Casimir bounds for spins 1/2 and 5/2 on a 16-site fragment of the face-centred cubic lattice

Sites 1, 4, 5, 8…15 have spin s = 1/2; sites 2, 3, 6, 7, 16 have spin s = 5/2. H = Σ J Sᵢ·Sⱼ over 35 bonds:
J = 4 on 2–10, 3–10, 6–10, 7–10, 10–16
J = 2 on 2–9, 2–12, 3–11, 3–13, 6–9, 6–14, 7–11, 7–15, 12–16, 13–16, 14–16, 15–16
J = 1 on 1–9, 4–11, 5–9, 8–11, 9–12, 9–14, 10–12, 10–13, 10–14, 10–15, 11–13, 11–15, 12–14, 13–15
J = −1 on 1–5, 2–6, 3–7, 4–8
Bound E₀, the lowest of its 1.6×10⁷ energies, by splitting H into solvable pieces.

Bounds, including those in the coupled state's steps, are rounded outwards (lower ones down, upper ones up). Gaps, the slack and its shares come from the printed numbers.

If H is a sum of pieces, E₀ is at least the sum of their lowest eigenvalues. S(A) sums the spins on the sites A, so S(A)² = Σ s(s+1) + 2Σ Sᵢ·Sⱼ. Two such spins of sizes a and b, coupled to c (written a ⊗ b → c), have S(A)·S(B) = [c(c+1) − a(a+1) − b(b+1)]/2. Images are under the 32 symmetries generated by (3 7)(13 15), (2 6)(12 14), (4 8) and (1 4)(2 3)(5 8)(6 7)(9 11)(12 13)(14 15).

Minimizing each bond, E₀ ≥ −2×(1/2)×(1/2) − 14×(1/2)×(1/2 + 1) − 2×(5/2)×(5/2) − 12×2×(1/2)×(5/2 + 1) − 5×4×(1/2)×(5/2 + 1) = −100.5. That would need S₁₀·S(2,3,6,7,12…16) = −5×1.75 − 4×0.75 = −11.75, below its minimum −7.75.

A star is a site with some of its neighbours. A linear program shares the couplings among stars:
  S₁₀·S(2,3,6,7,12,16) ≥ −(1/2)×(13 + 1) = −7 [4 images]
  0.5 S₉·S(1,2,5,6,12) ≥ −0.5×(1/2)×(13/2 + 1) = −1.875; likewise S₉·S(1,2,5,6,14), S₁₁·S(3,4,7,8,13) and S₁₁·S(3,4,7,8,15)
  0.5 S₉·S(2,6,12) ≥ −0.5×(1/2)×(11/2 + 1) = −1.625; likewise S₉·S(2,6,14), S₁₁·S(3,7,13) and S₁₁·S(3,7,15)
  0.5 S₁₂·S(2,14,16) ≥ −0.5×(1/2)×(11/2 + 1) = −1.625; likewise S₁₃·S(3,15,16), S₁₄·S(6,12,16) and S₁₅·S(7,13,16)
  1.5 S₁₂·S(2,16) ≥ −1.5×(1/2)×(5 + 1) = −4.5; likewise S₁₃·S(3,16), S₁₄·S(6,16) and S₁₅·S(7,16)
  −S₁·S₅ ≥ −(1/2)×(1/2) = −0.25; likewise S₄·S₈
  −S₂·S₆ ≥ −(5/2)×(5/2) = −6.25; likewise S₃·S₇
Pairs in several pieces get their full J: 2×0.5 = 1 on 1–9, 9–12, 12–14; 4×0.5 = 2 on 2–9; 4×1 = 4 on 2–10, 10–16; 1.5 + 0.5 = 2 on 2–12, 12–16 (and pairs equivalent by symmetry). So E₀ ≥ −4×7 − 4×1.875 − 4×1.625 − 4×1.625 − 4×4.5 − 2×0.25 − 2×6.25 = −79.5. No weights do better: ⟨Sᵢ·Sⱼ⟩ = 0.25 on 1–5; −0.25 on 1–9, 9–12, 10–12, 12–14; 6.25 on 2–6; −1.5 on 2–9; −1.25 on 2–10, 12–16; −1.75 on 2–12, 10–16 (and images) obeys all such inequalities at this energy. But it makes S(10,12,14,16)² = 11 + 2×(−3×0.25 − 1.75 − 2×1.25) = 1, below its minimum 2.

Adding triangles and tetrahedra:
  2 S₁₀·S(2,3,6,7,16) ≥ −2×(1/2)×(25/2 + 1) = −13.5
  S₉·S(1,2,5,6) ≥ −(1/2)×(6 + 1) = −3.5; likewise S₁₁·S(3,4,7,8)
  2 S₁₀·S(2,3,6,7) ≥ −2×(1/2)×(10 + 1) = −11
  0.5 S(10,12,14,16)² ≥ 0.5×1×2 = 1; likewise S(10,13,15,16)²
  0.5 S(2,9,12)² ≥ 0.5×(3/2)×(5/2) = 1.875; likewise S(3,11,13)², S(6,9,14)² and S(7,11,15)²
  S₁₂·S(2,16) ≥ −(1/2)×(5 + 1) = −3; likewise S₁₃·S(3,16), S₁₄·S(6,16) and S₁₅·S(7,16)
  −S₁·S₅ ≥ −(1/2)×(1/2) = −0.25; likewise S₄·S₈
  −S₂·S₆ ≥ −(5/2)×(5/2) = −6.25; likewise S₃·S₇
Pairs in several pieces get their full J: 2×1 = 2 on 2–9, 2–12, 12–16; 2×2 = 4 on 2–10; 2 + 2×1 = 4 on 10–16 (and pairs equivalent by symmetry). Subtract the squares' s(s+1) terms, 7×0.75 + 3×8.75 = 31.5. So E₀ ≥ −13.5 − 2×3.5 − 11 + 2×1 + 4×1.875 − 4×3 − 2×0.25 − 2×6.25 − 31.5 = −78.5. Bicliques such as S(2,14)·S(6,9,10,12) gain nothing.

Any state's mean energy bounds E₀ from above. A collinear state with 9…15 down frustrates 9–12, 9–14, 10–12, 10–13, 10–14, 10–15, 11–13, 11–15, 12–14, 13–15 and gives −2×6.25 − 5×5 − 12×2.5 − 6×0.25 + 10×0.25 = −66.5. In a coupled state Sᵢ acts as gᵢS(A) (projection theorem), with g = 1 at first. Joining A to B adds the energy K times the product S(A)·S(B), where K = Σ J gᵢgⱼ over the bonds between them:
  Align S(1,4,5,8) to 2: g = 1/4, inner bonds −2×1×0.25 = −0.5.
  Align S(2,6) to 5: g = 1/2, inner bonds −1×6.25 = −6.25.
  Align S(3,7) to 5: g = 1/2, inner bonds −1×6.25 = −6.25.
  Align S(10,13,15) to 3/2: g = 1/3, inner bonds 3×1×0.25 = 0.75.
  Align S(12,14) to 1: g = 1/2, inner bonds 1×0.25 = 0.25.
  S(2,6) with S₉, 5 ⊗ 1/2 → 9/2: product (24.75 − 30 − 0.75)/2 = −3, K = 2×2×(1/2) = 2, energy −6; g scales by (30 − 3)/24.75 = 12/11 and −1/11.
  S(2,6,9) with S₁₆, 9/2 ⊗ 5/2 → 7: product (56 − 24.75 − 8.75)/2 = 11.25, K = 0, energy 0; g scales by (24.75 + 11.25)/56 = 9/14 and 5/14.
  S(2,6,9,16) with S(12,14), 7 ⊗ 1 → 6: product (42 − 56 − 2)/2 = −8, K = 2×2×(27/77)×(1/2) + 2×1×(−9/154)×(1/2) + 2×2×(5/14)×(1/2) = 19/14, energy −76/7; g scales by (56 − 8)/42 = 8/7 and −1/7.
  S(3,7) with S₁₁, 5 ⊗ 1/2 → 9/2: product (24.75 − 30 − 0.75)/2 = −3, K = 2×2×(1/2) = 2, energy −6; g scales by (30 − 3)/24.75 = 12/11 and −1/11.
  S(2,6,9,12,14,16) with S(3,7,11), 6 ⊗ 9/2 → 21/2: product (120.75 − 42 − 24.75)/2 = 27, K = 0, energy 0; g scales by (42 + 27)/120.75 = 4/7 and 3/7.
  S(2,3,6,7,9,11,12,14,16) with S(10,13,15), 21/2 ⊗ 3/2 → 9: product (90 − 120.75 − 3.75)/2 = −17.25, K = 7978/3773, energy < −36.475; g scales by (120.75 − 17.25)/90 = 23/20 and −3/20.
  S(1,4,5,8) with S(2,3,6,7,9…16), 2 ⊗ 9 → 11: product (132 − 6 − 90)/2 = 18, K = 2×1×(−828/18865)×(1/4) + 2×1×(−69/1540)×(1/4) < −0.04434, energy < −0.798.
So E₀ ≤ −0.5 − 2×6.25 + 0.75 + 0.25 − 2×6 − 76/7 − 36.475 − 0.798 < −72.130, with S = 11.

method | certified E₀ | relative gap to −73.552
35 bonds | ≥ −100.500 | 37%
+ 794 stars | ≥ −79.500 | 8.1%
+ 26 triangles and tetrahedra | ≥ −78.500 | 6.7%
+ 87 bicliques | ≥ −78.500 | 6.7%
+ mixtures of S(A)², S(B)², S(A)·S(B) on pairs, ≤ 6 connected sites, stars or bicliques (0.8 s) | ≥ −74.603 | 1.4%
SDP, ⟨O†O⟩ ≥ 0 for O linear in the spins (29 moments, <0.1 s) | ≥ −127.217 | 73%
SDP, O quadratic (788 moments, 1 s) | ≥ −73.612 | 0.082%
collinear | ≤ −66.500 | 9.6%
coupled | ≤ −72.130 | 1.9%
matrix-product state (73 multiplets kept, S = 11, 2 s) | ≤ −73.552 | 0

Uncertified ⟨Sᵢ·Sⱼ⟩, averaged over images, in the matrix-product state (coupled state in brackets): 0.25 (0.25) on 1–5, −0.26 (−0.20) on 1–9, 6.16 (6.25) on 2–6, −1.48 (−1.50) on 2–9, −1.34 (−1.33) on 2–10, −1.46 (−1.37) on 2–12, 0.22 (0.23) on 9–12, 0.24 (0.24) on 10–12, −1.31 (−1.34) on 10–16, 0.23 (0.25) on 12–14, −1.48 (−1.38) on 12–16. The last split's slack, −73.552 + 78.5 = 4.948, divides among its pieces by how far their means in that state (from unrounded correlations) exceed their minima:
piece | mean | minimum | share with images
0.5 S(2,9,12)² | 2.41 | 1.875 | 43%
0.5 S(10,12,14,16)² | 1.93 | 1 | 38%
2 S₁₀·S(2,3,6,7) | −10.69 | −11 | 6%
S₁₂·S(2,16) | −2.946 | −3 | 4%
2 S₁₀·S(2,3,6,7,16) | −13.31 | −13.5 | 4%
−S₂·S₆ | −6.161 | −6.25 | 4%
S₉·S(1,2,5,6) | −3.468 | −3.5 | 1%
−S₁·S₅ | −0.25 | −0.25 | 0%